# A lower bound from separate bonds, with squares for the couplings between them: 5 electrons in 5 orbitals of CH₂=N···H···BeH with H1 1.03 Å from N and 2.57 Å from Be

The reacting complex CH₂=N···H···BeH, with H1 1.03 Å from N and 2.57 Å from Be, in a straight line. Bond lengths in Å: N–C 1.25. We keep 5 electrons in 5 atom-centred combinations of ROHF/6-31G* orbitals of the doublet, and freeze the other 16. They are 1 = s(H1), 2 = sp(N→H1), 3 = p(N), 4 = p(C), 5 = sp(Be). Only the Coulomb integrals (pp|qq) and the larger exchange integrals (pq|pq) are kept, and the mean field of the others is included in h.

H = Σ h_pq E_pq + ½ Σ (pq|rs) (E_pq E_rs − δ_qr E_ps), where E_pq = a†_p↑ a_q↑ + a†_p↓ a_q↓. It is defined by these rounded integrals, in units of 5 millihartree, with h_pq = h_qp and (pq|rs) = (qp|rs) = (rs|pq). Any others are zero.
h11 = −367, h22 = −495, h33 = −437, h44 = −298, h55 = −217, h12 = −88, h15 = −23, h25 = 8, h34 = −33
(11|11) = 166, (11|22) = 107, (11|33) = 82, (11|44) = 50, (11|55) = 55, (22|22) = 189, (22|33) = 143, (22|44) = 69, (22|55) = 39, (33|33) = 145, (33|44) = 72, (33|55) = 35, (44|44) = 122, (44|55) = 28, (55|55) = 86
(23|23) = 14

Proved bounds are rounded outwards, the gaps between them come from the printed numbers, and a number after “at most” is rounded up. Means, estimates and other approximate numbers below are rounded one at a time, so a list of them can miss its exact total in the last digit, and one that shows as zero may just be small. The bounds and gains that are used to compare choices come from unrounded coefficients, so a proof with rounded ones can differ from them. Choices that are combined are tuned again together, so their gains do not simply add.

The aim is to bound the lowest energy E of 5 electrons from below, while solving nothing larger than two orbitals. Write E12 for E_pq with p = 1 and q = 2, n1 = E11, T12 = E12 + E21, d1 = n1 (n1 − 1)/2 for double occupation, and |X|² = X†X.

An exchange integral K = (pq|pq) contributes −½ K n_p n_q − 2K S_p·S_q + K P_pq to H, where S_p is the spin in orbital p and P_pq = (E_pq² + E_qp²)/2 moves a pair. Between fragments, count its first term as part of the Coulomb repulsion.

## Choosing the fragments

Keep together pairs of orbitals that form bonds in the Hartree–Fock state, and give each fragment the number of electrons that it has there, rounded:
A: orbitals 1 and 2, joined by h12 = −88, with two electrons
B: orbitals 3 and 4, joined by h34 = −33, with two electrons
C: orbital 5, with one electron
Solving each bond in the mean field of the rest gives occupations near m = (0.8, 1.2, 1.1, 0.9, 1). The potential that these put on each orbital from the other fragments is (190.2, 250.7, 263.8, 150.8, 154.5). Measure each fragment's excess of electrons Q, and each bond's dipole D, from them:
QA = n1 + n2 − 2, QB = n3 + n4 − 2, QC = n5 − 1
DA = (n1 − n2)/2 + 0.2, DB = (n3 − n4)/2 − 0.1

Then, with the mean field's double counting as the constant,
H = −516.7 + HA + HB + HC + W − 23 T15 + 8 T25 − 28 S2·S3 + 14 P23
HA = −176.8 n1 − 244.3 n2 + 166 d1 + 189 d2 + 107 n1 n2 − 88 T12
HB = −173.2 n3 − 147.2 n4 + 145 d3 + 122 d4 + 72 n3 n4 − 33 T34
HC = −62.5 n5 + 86 d5
W = 84.25 QA QB + 47 QA QC + 49.5 QA DB + 31.5 QB QC − 36.5 QB DA + 16 QC DA + 7 QC DB − 35 DA DB

## A trial state

Each bond's lowest singlet comes from a 3 × 3 matrix. With the electrons created in the order of their orbitals, up before down, the fragments' states are close to
φA = 30|20⟩ + 47|↑↓⟩ − 47|↓↑⟩ + 50|02⟩, with ⟨HA⟩ ≈ −464.19 and ⟨DA²⟩ ≈ 0.39
φB = 37|20⟩ + 50|↑↓⟩ − 50|↓↑⟩ + 28|02⟩, with ⟨HB⟩ ≈ −291.05 and ⟨DB²⟩ ≈ 0.29
φC = |↑⟩, with ⟨HC⟩ ≈ −62.50
From the unrounded means, their product Φ has an energy of about −1334.44. Mixing in a little of what the couplings do to it, in amounts that are tuned numerically with the whole of H, gives
ψ = (1 + 0.1 DA DB + 0.13 E15 − 0.08 E25 + 0.07 E51 + 0.02 E52) Φ
and summing exactly over its determinants shows that E ≤ −1338.82.

## A first bound

Each T lies between −2 and 2, so the hops between fragments contribute at least −62. Each P_pq − 2 S_p·S_q is at least −1, as its two parts act on different occupations, so the exchange contributes at least −14. W has only cross terms, and since 2xy ≥ −x² − y², it becomes a sum of squares once enough of each Q² and D² is added. What is added is subtracted from that fragment's Hamiltonian. The amounts are tuned numerically. A Q² costs nothing so long as the fragment still prefers its own number of electrons, but a D² costs its mean value, so the tuning keeps those small.

Completing squares exactly, with the last Q eliminated, confirms that
W + 107.4 QA² + 63.7 QB² + 40.3 QC² + 30 DA² + 30.2 DB² ≥ 0.
Subtract from each fragment's Hamiltonian all the terms that were added for it to complete squares, and also μQ, with μ = −21, which changes nothing as the Q add up to zero. Its lowest levels with each number of electrons, rounded down, are then these.

| fragment | 0 | 1 | 2 | 3 | 4 |
| --- | --- | --- | --- | --- | --- |
| A | −472.80 | −439.93 | −476.53 | −424.74 | −448.00 |
| B | −297.11 | −287.23 | −301.22 | −286.69 | −298.91 |
| C | −61.30 | −62.50 | −58.30 | none | none |

Adding the lowest of each gives E ≥ −516.7 − 62 − 14 − 476.53 − 301.22 − 62.5 = −1432.95.

The lower bound is at most 94.13 below the upper bound. Evaluating each nonnegative part in ψ shows where that slack lies.

| part | slack |
| --- | --- |
| the bound on the hops | 54.34 |
| the bound on the exchange | 14.00 |
| the quadratic form | 22.35 |
| fragment A, above its lowest level | 2.03 |
| fragment B, above its lowest level | 1.36 |
| fragment C, above its lowest level | 0.04 |
| rounding of the total and of the rows above | 0.01 |

## What to improve

The couplings lower the energy from Φ to ψ by only about 4.38, as they act at second order, while this bound pays for them at first order. The cure is to use squares whose large part gives zero on Φ.

For the hops, it may help to use each bond's bonding and antibonding orbitals, which are nearly full and nearly empty unless the bond is stretched. Name them after the bond, with a star for antibonding. Before normalizing, simple ones are
A = (3, 4) and A* = (4, −3) on orbitals 1 and 2, with ⟨nA*⟩ ≈ 0.02 in φA
B = (1, 1) and B* = (1, −1) on orbitals 3 and 4, with ⟨nB*⟩ ≈ 0.09 in φB
Between the normalized orbitals, the hops are
−7.4 T(A, 5) − 23.2 T(A*, 5)

With the best coefficients, better squares would gain this much (computed, not proved).

| better squares for | gain |
| --- | --- |
| the hops as they stand | 31.17 |
| the hops in terms of bonding and antibonding orbitals | 34.04 |
| the exchange | 10.38 |
| the dipoles | 21.13 |

Combined with the exchange and the dipoles, the two ways of treating the hops would gain about 66.20 and 69.67 in all, when tuned together. Treat the hops in terms of bonding and antibonding orbitals, the exchange and the dipoles.

Besides rounding, two things can make a proof fall short: its tuning leaves safety margins, and it doesn't split a coupling between two fragments if either unrounded part would be under a fifth of it.

## Squares for the charge transfer

Let [Q > 0] and [Q < 0] project on too many and too few electrons in the fragment of orbital p. Removing an electron from p either starts from Q > 0 or ends at Q < 0, so, summing over spin,
|α a_p [Q > 0] + τ a_q|²/α + |α′ a_p† [Q < 0] − τ a_q†|²/α′ = τ T_pq + α n_p [Q > 0] + (τ²/α) n_q + α′ (2 − n_p) [Q < 0] + (τ²/α′)(2 − n_q).
The terms with α and α′ act only on ionized fragments, whose levels have room to come down. A hop's coefficient can be split into a part τ for each of its ends, to use the room in both fragments. With tuned values, and rounding up,
−3.2 T(A, 5) + 7.3 nA [QA > 0] + 1.41 n5 + 9.5(2 − nA) [QA < 0] + 1.08(2 − n5) ≥ 0
−4.2 T(A, 5) + 13 n5 [QC > 0] + 1.36 nA + 3.38(2 − n5) [QC < 0] + 5.23(2 − nA) ≥ 0
−16.4 T(A*, 5) + 51.5 nA* [QA > 0] + 5.23 n5 + 34.7(2 − nA*) [QA < 0] + 7.76(2 − n5) ≥ 0
−6.8 T(A*, 5) + 5.42 n5 [QC > 0] + 8.54 nA* + 20(2 − n5) [QC < 0] + 2.32(2 − nA*) ≥ 0

## Squares for the exchange

The spin S_p of one orbital in a bond turns the bond's singlet into its triplet. So does the anti-Hermitian spin current S_pq − S_qp, where S_pq = ½ a_p† σ a_q with σ the Pauli matrices. A combination Y of the two annihilates the singlet if, apart from its sign, the current's coefficient is the covalent amplitude divided by the sum of the ionic ones. Rounding that gives
Y2 = S2 + 0.59(S12 − S21)
Y3 = S3 − 0.77(S34 − S43)

For a spin S_r in another fragment, summing over components, |α Y_p + ½ τ S_r|²/α = τ S_p·S_r + α |Y_p|² + (τ²/4α) S_r², and α can grow until an excited level of p's fragment comes down to its ground state. With tuned values, and rounding up,
−13 S2·S3 + 16|Y2|² + 2.65 S3² ≥ 0
−15 S2·S3 + 18.3|Y3|² + 3.08 S2² ≥ 0

Removing a pair from orbital p, with b_p = a_p↓ a_p↑, either starts from Q > 0 in its fragment or ends at Q < −1. With brackets for the projectors on these, and e_p = 1 − n_p + d_p for an empty orbital, the squares |α b_p [Q > 0] + τ b_q|²/α + |α′ b_p† [Q < −1] + τ b_q†|²/α′ give, after rounding up,
6 P23 + 16 d2 [QA > 0] + 2.25 d3 + 105 e2 [QA < −1] + 0.35 e3 ≥ 0
8 P23 + 24 d3 [QB > 0] + 2.67 d2 + 78 e3 [QB < −1] + 0.83 e2 ≥ 0

## Squares for the dispersion

Give half of each product of two dipoles to each of its bonds. The terms of W with a dipole are then Σ D V, where the fields are
VA = −36.5 QB + 16 QC − 17.5 DB
VB = 49.5 QA + 7 QC − 17.5 DA
D doesn't vanish on a bond's state φ, but the anti-Hermitian current E_pq − E_qp excites φ in nearly the same way. So R = D + y (E_pq − E_qp) nearly annihilates it, when y minimizes the length of Rφ:
RA = DA − 0.41(E12 − E21), with ⟨|RA|²⟩ ≈ 0.001 in φA
RB = DB − 0.32(E34 − E43), with ⟨|RB|²⟩ ≈ 0.002 in φB
The current drops out of the cross term of the square w |R + V/2w|² = w |R|² + D V + V²/4w, because it commutes with V. That replaces D V by −V²/4w, a polarization energy, and subtracts w |R|² from the bond's Hamiltonian. So w can grow until that brings one of the bond's other levels down to φ. Tuning all the coefficients together gives w = 91.9 for A and w = 68.6 for B. What is left of W is its terms with two Q, which we call W′.

## The improved bound

Completing squares exactly, with the last Q eliminated, confirms that
W′ − VA²/367.6 − VB²/274.4 + 58.4 QA² + 46.7 QB² + 3.3 DA² + 1.7 DB² ≥ 0.
Subtract from each fragment's Hamiltonian all the terms that were added for it to complete squares, and also μQ, with μ = −12, which changes nothing as the Q add up to zero. Its lowest levels with each number of electrons, rounded down, are then these.

| fragment | 0 | 1 | 2 | 3 | 4 |
| --- | --- | --- | --- | --- | --- |
| A | −470.74 | −474.06 | −475.53 | −474.43 | −428.68 |
| B | −289.86 | −274.04 | −293.54 | −292.77 | −275.56 |
| C | −76.44 | −77.98 | −77.12 | none | none |

Adding the lowest of each gives E ≥ −516.7 − 475.53 − 293.54 − 77.98 = −1363.75.

The lower bound is at most 24.93 below the upper bound. Evaluating each nonnegative part in ψ shows where that slack lies.

| part | slack |
| --- | --- |
| the squares for T(A, 5) | 5.11 |
| the squares for T(A*, 5) | 13.35 |
| the squares for S2·S3 | 2.75 |
| the squares for P23 | 1.64 |
| the square with RA | 0.17 |
| the square with RB | 0.40 |
| the quadratic form | 1.23 |
| fragment A, above its lowest level | 0.20 |
| fragment B, above its lowest level | 0.02 |
| fragment C, above its lowest level | 0.04 |
| rounding of the total and of the rows above | 0.02 |

## Result

So −1363.75 ≤ E ≤ −1338.82 is proved for this Hamiltonian. The window is 24.93 wide (about 125 millihartree). Diagonalizing in floating point gives E ≈ −1339.32, which isn't part of the proof.

# The same method for 5 electrons in 5 orbitals of CH₂=N···H···BeH with H1 2.31 Å from N and 1.29 Å from Be

The reacting complex CH₂=N···H···BeH, with H1 2.31 Å from N and 1.29 Å from Be, in a straight line. It lies in the xy plane. Bond lengths in Å: N–C 1.25. We keep 5 electrons in 5 atom-centred combinations of ROHF/6-31G* orbitals of the doublet, and freeze the other 16. They are 1 = s(H1), 2 = sp(Be→H1), 3 = pz(N), 4 = pz(C), 5 = p(N). Only the Coulomb integrals (pp|qq) and the larger exchange integrals (pq|pq) are kept, and the mean field of the others is included in h. Off-diagonal elements of h that are smaller than 20 millihartree are dropped.

H = Σ h_pq E_pq + ½ Σ (pq|rs) (E_pq E_rs − δ_qr E_ps), where E_pq = a†_p↑ a_q↑ + a†_p↓ a_q↓. It is defined by these rounded integrals, in units of 5 millihartree, with h_pq = h_qp and (pq|rs) = (qp|rs) = (rs|pq). Any others are zero.
h11 = −291, h22 = −197, h33 = −372, h44 = −284, h55 = −368, h12 = −71, h15 = −9, h34 = −33
(11|11) = 180, (11|22) = 85, (11|33) = 46, (11|44) = 34, (11|55) = 47, (22|22) = 89, (22|33) = 33, (22|44) = 27, (22|55) = 33, (33|33) = 146, (33|44) = 73, (33|55) = 123, (44|44) = 122, (44|55) = 71, (55|55) = 128
(35|35) = 7

The aim is to bound the lowest energy E of 5 electrons from below, while solving nothing larger than two orbitals.

## Choosing the fragments

Keep together pairs of orbitals that form bonds in the Hartree–Fock state, and give each fragment the number of electrons that it has there, rounded:
A: orbitals 1 and 2, joined by h12 = −71, with two electrons
B: orbitals 3 and 4, joined by h34 = −33, with two electrons
C: orbital 5, with one electron
Solving each bond in the mean field of the rest gives occupations near m = (1.1, 0.9, 1.1, 0.9, 1). The potential that these put on each orbital from the other fragments is (128.2, 93.6, 199.8, 132.7, 276.75). Measure each fragment's excess of electrons Q, and each bond's dipole D, from them:
QA = n1 + n2 − 2, QB = n3 + n4 − 2, QC = n5 − 1
DA = (n1 − n2)/2 − 0.1, DB = (n3 − n4)/2 − 0.1

Then, with the mean field's double counting as the constant,
H = −420.61 + HA + HB + HC + W − 9 T15 − 14 S3·S5 + 7 P35
HA = −162.8 n1 − 103.4 n2 + 180 d1 + 89 d2 + 85 n1 n2 − 71 T12
HB = −172.2 n3 − 151.3 n4 + 146 d3 + 122 d4 + 73 n3 n4 − 33 T34
HC = −91.25 n5 + 128 d5
W = 35 QA QB + 40 QA QC + 9 QA DB + 95.25 QB QC + 10 QB DA + 14 QC DA + 48.5 QC DB + 6 DA DB

## A trial state

Each bond's lowest singlet comes from a 3 × 3 matrix. With the electrons created in the order of their orbitals, up before down, the fragments' states are close to
φA = 46|20⟩ + 50|↑↓⟩ − 50|↓↑⟩ + 39|02⟩, with ⟨HA⟩ ≈ −301.06 and ⟨DA²⟩ ≈ 0.42
φB = 35|20⟩ + 50|↑↓⟩ − 50|↓↑⟩ + 29|02⟩, with ⟨HB⟩ ≈ −292.93 and ⟨DB²⟩ ≈ 0.29
φC = |↑⟩, with ⟨HC⟩ ≈ −91.25
From the unrounded means, their product Φ has an energy of about −1105.84. Mixing in a little of what the couplings do to it, in amounts that are tuned numerically with the whole of H, gives
ψ = (1 + 0.02 E15 − 0.02 E25 + 0.04 E51 + 0.06 E52) Φ
and summing exactly over its determinants shows that E ≤ −1106.51.

## A first bound

Each T lies between −2 and 2, so the hops between fragments contribute at least −18. Each P_pq − 2 S_p·S_q is at least −1, as its two parts act on different occupations, so the exchange contributes at least −7.

Completing squares exactly, with the last Q eliminated, confirms that
W + 61 QA² + 60.6 QB² + 63.2 QC² + 1.2 DA² + 22.3 DB² ≥ 0.
Subtract from each fragment's Hamiltonian all the terms that were added for it to complete squares, and also μQ, with μ = −27, which changes nothing as the Q add up to zero. Its lowest levels with each number of electrons, rounded down, are then these.

| fragment | 0 | 1 | 2 | 3 | 4 |
| --- | --- | --- | --- | --- | --- |
| A | −298.02 | −298.33 | −301.57 | −201.88 | −113.42 |
| B | −296.63 | −289.16 | −300.24 | −277.87 | −275.63 |
| C | −90.20 | −91.25 | −90.70 | none | none |

Adding the lowest of each gives E ≥ −420.61 − 18 − 7 − 301.57 − 300.24 − 91.25 = −1138.67.

The lower bound is at most 32.16 below the upper bound.

| part | slack |
| --- | --- |
| the bound on the hops | 16.75 |
| the bound on the exchange | 7.00 |
| the quadratic form | 7.48 |
| fragment A, above its lowest level | 0.12 |
| fragment B, above its lowest level | 0.81 |
| fragment C, above its lowest level | 0.00 |

## What to improve

The couplings lower the energy from Φ to ψ by only about 0.67, as they act at second order, while this bound pays for them at first order.

For the hops, it may help to use each bond's bonding and antibonding orbitals, which are nearly full and nearly empty unless the bond is stretched. Before normalizing, simple ones are
A = (1, 1) and A* = (1, −1) on orbitals 1 and 2, with ⟨nA*⟩ ≈ 0.02 in φA
B = (1, 1) and B* = (1, −1) on orbitals 3 and 4, with ⟨nB*⟩ ≈ 0.09 in φB
Between the normalized orbitals, the hops are
−(9/√2) T(A, 5) − (9/√2) T(A*, 5)

With the best coefficients, better squares would gain this much (computed, not proved).

| better squares for | gain |
| --- | --- |
| the hops as they stand | 14.80 |
| the hops in terms of bonding and antibonding orbitals | 11.66 |
| the exchange | 4.08 |
| the dipoles | 7.17 |

Combined with the exchange and the dipoles, the two ways of treating the hops would gain about 28.28 and 25.98 in all, when tuned together. Treat the hops as they stand, the exchange and the dipoles.

## Squares for the charge transfer

With tuned values, and rounding up,
−9 T15 + 100 n1 [QA > 0] + 0.81 n5 + 47(2 − n1) [QA < 0] + 1.73(2 − n5) ≥ 0

## Squares for the exchange

The spin S_p of one orbital in a bond turns the bond's singlet into its triplet. So does the anti-Hermitian spin current S_pq − S_qp, where S_pq = ½ a_p† σ a_q with σ the Pauli matrices. A combination Y of the two annihilates the singlet if, apart from its sign, the current's coefficient is the covalent amplitude divided by the sum of the ionic ones. Rounding that gives
Y3 = S3 − 0.78(S34 − S43)

With tuned values, and rounding up,
−14 S3·S5 + 28|Y3|² + 1.75 S5² ≥ 0

Removing a pair from orbital p, with b_p = a_p↓ a_p↑, either starts from Q > 0 in its fragment or ends at Q < −1. With brackets for the projectors on these, and e_p = 1 − n_p + d_p for an empty orbital, the squares |α b_p [Q > 0] + τ b_q|²/α + |α′ b_p† [Q < −1] + τ b_q†|²/α′ give
7 P35 + 39 d3 [QB > 0] + 1.26 d5 + 27 e3 [QB < −1] + 1.82 e5 ≥ 0

## Squares for the dispersion

The terms of W with a dipole are then Σ D V, where the fields are
VA = 10 QB + 14 QC + 3 DB
VB = 9 QA + 48.5 QC + 3 DA
D doesn't vanish on a bond's state φ, but the anti-Hermitian current E_pq − E_qp excites φ in nearly the same way. So R = D + y (E_pq − E_qp) nearly annihilates it, when y minimizes the length of Rφ:
RA = DA − 0.42(E12 − E21), with ⟨|RA|²⟩ ≈ 0.001 in φA
RB = DB − 0.32(E34 − E43), with ⟨|RB|²⟩ ≈ 0.003 in φB
Tuning all the coefficients together gives w = 29.4 for A and w = 45.6 for B.

## The improved bound

Completing squares exactly, with the last Q eliminated, confirms that
W′ − VA²/117.6 − VB²/182.4 + 48.9 QB² + 62.2 QC² + 0.4 DA² + 0.2 DB² ≥ 0.
Subtract from each fragment's Hamiltonian all the terms that were added for it to complete squares, and also μQ, with μ = −25, which changes nothing as the Q add up to zero. Its lowest levels with each number of electrons, rounded down, are then these.

| fragment | 0 | 1 | 2 | 3 | 4 |
| --- | --- | --- | --- | --- | --- |
| A | −144.30 | −300.28 | −301.28 | −299.18 | −73.70 |
| B | −273.06 | −292.00 | −293.23 | −292.02 | −272.06 |
| C | −92.48 | −95.11 | −94.58 | none | none |

Adding the lowest of each gives E ≥ −420.61 − 301.28 − 293.23 − 95.11 = −1110.23.

The lower bound is at most 3.72 below the upper bound.

| part | slack |
| --- | --- |
| the squares for T15 | 1.73 |
| the squares for S3·S5 | 1.31 |
| the squares for P35 | 0.01 |
| the square with RA | 0.07 |
| the square with RB | 0.19 |
| the quadratic form | 0.25 |
| fragment A, above its lowest level | 0.03 |
| fragment B, above its lowest level | 0.12 |
| fragment C, above its lowest level | 0.01 |

## Result

So −1110.23 ≤ E ≤ −1106.51 is proved for this Hamiltonian. The window is 3.72 wide (about 19 millihartree). Diagonalizing in floating point gives E ≈ −1107.07, which isn't part of the proof.